Bounds on the spread of a 2π hole in FBS

FBS is linear, in the order F–B–S along z. It has F–B = 1.28 Å and B–S = 1.62 Å. Ĥ is the Coulomb Hamiltonian of 10 electrons (20 more are frozen) in 9 orbitals: 2π⁴ 9σ² 3π⁴ of Hartree–Fock (RHF) in cc-pVDZ, and the 4 virtual combinations closest to the STO-3G space. Its rounded integrals define a finite-basis problem, not the continuum one. Energies are in eV, with totals counted from E(RHF) = −521.734 Eh. The Fock levels are 2π −20.63 (90% on F), 9σ −14.72 (77% on S), 3π −10.91 (79% on S), 4π 6.09 (73% on B), 10σ 9.67 (59% on B) and 11σ 23.81 (59% on B). Percentages are uncertified weights of orbitals on atoms and, below, of vectors in excitations i → a of the RHF determinant (only the largest are listed).

ψ is the lowest of 1386 ¹A₁ states (in C₂v). An electron is suddenly removed from 2π. Bound the probability F(t) that the ion is left less than t above ψ, from k Lanczos steps on the normalized hole state. Their diagonal and off-diagonal elements a_k and b_k are fixed by its first 2k energy moments (ψ comes from an untimed, verified diagonalization). Bounds are rounded outwards. Widths are taken from the printed bounds; other table entries, intermediate steps and diagnostics use unrounded values.

The 2π spin orbital has occupation 0.9976, and its hole spreads over 2212 ²B₂ states with mean a₁ = 20.412, against Koopmans' 20.63. The variance, b₁² = 6.573², is 57% 2π² → 4π, 28% 2π 3π → 4π and 8.9% 2π 9σ → 10σ. By Cantelli, F(12) ≤ 6.573²/(6.573² + 8.412²) ≈ 0.380 and F(36) ≥ 15.588²/(6.573² + 15.588²) > 0.848.

With a₂ = 44.074 and b₂ = 11.998, the orthonormal polynomials at t = 24 are p₁ = 3.588/6.573 = 0.5459 and p₂ = (−20.074×0.5459 − 6.573)/11.998 = −1.4612. So a line at 24 can hold at most 1/(1 + 0.5459² + 1.4612²) ≈ 0.292. It does so when the Lanczos matrix is extended to 3×3 with the diagonal element 24 − 11.998×0.5459/(−1.4612) ≈ 28.5, which gives the rounded weights 0.6750 at 17.3, 0.2913 at 24 and 0.0337 at 51.7. By the Chebyshev–Markov–Stieltjes inequalities, its weight below t, without and with that line, encloses the true one: F(24) is in [0.674, 0.967]. No gap is needed.

The chain goes on with (a, b) = (60.3, 25.8), (71.8, 23.8), …, and 32 steps take 170 ms. The table bounds F(t), and its last row the most that any cell of a fine partition of the energy axis can hold:
t | k = 1 | k = 2 | k = 4 | k = 8 | k = 16 | k = 32
12 | [0, 0.380] | [0, 0.092] | [0, 0.009] | [0, 0.002] | [0, 0.001] | [0, 0.001]
16 | [0, 0.690] | [0, 0.401] | [0, 0.103] | [0, 0.036] | [0, 0.002] | [0, 0.001]
18 | [0, 0.882] | [0, 0.836] | [0, 0.755] | [0, 0.672] | [0, 0.094] | [0, 0.002]
20 | [0, 0.997] | [0.112, 0.959] | [0.553, 0.921] | [0.726, 0.903] | [0.874, 0.886] | [0.879, 0.882]
22 | [0.054, 1] | [0.473, 0.964] | [0.782, 0.926] | [0.837, 0.908] | [0.879, 0.889] | [0.880, 0.887]
24 | [0.229, 1] | [0.674, 0.967] | [0.838, 0.932] | [0.862, 0.915] | [0.881, 0.896] | [0.885, 0.890]
28 | [0.571, 1] | [0.823, 0.973] | [0.873, 0.949] | [0.880, 0.938] | [0.888, 0.919] | [0.891, 0.916]
36 | [0.848, 1] | [0.899, 0.989] | [0.905, 0.983] | [0.922, 0.974] | [0.944, 0.965] | [0.957, 0.961]
any one line | ≤ 1 | ≤ 0.95 | ≤ 0.91 | ≤ 0.89 | ≤ 0.89 | ≤ 0.88

Diagonalization (uncertified) finds the main lines 0.88 at 18.31 (82% 2π hole), 0.015 at 27.39 (80% 2π 3π → 4π), 0.034 at 32.97 (34% 2π 9σ → 10σ) and 0.014 at 46.16 (57% 2π² → 4π). By k = 32, at least 12% of the 2π hole is provably outside its strongest line.

For each hole, the same bounds on F at a window's two ends bound the weight in it:
hole | occupation | a₁ | b₁ | k | heaviest Ritz line | window | weight in it
2π | 0.998 | 20.41 | 6.57 | 32 | 0.878 at 18.31 | 16 to 20 | [0.878, 0.881]
9σ | 0.990 | 15.24 | 2.69 | 32 | 0.969 at 14.78 | 13 to 17 | [0.968, 0.969]
3π | 0.985 | 11.41 | 2.62 | 32 | 0.971 at 10.99 | 9 to 13 | [0.970, 0.972]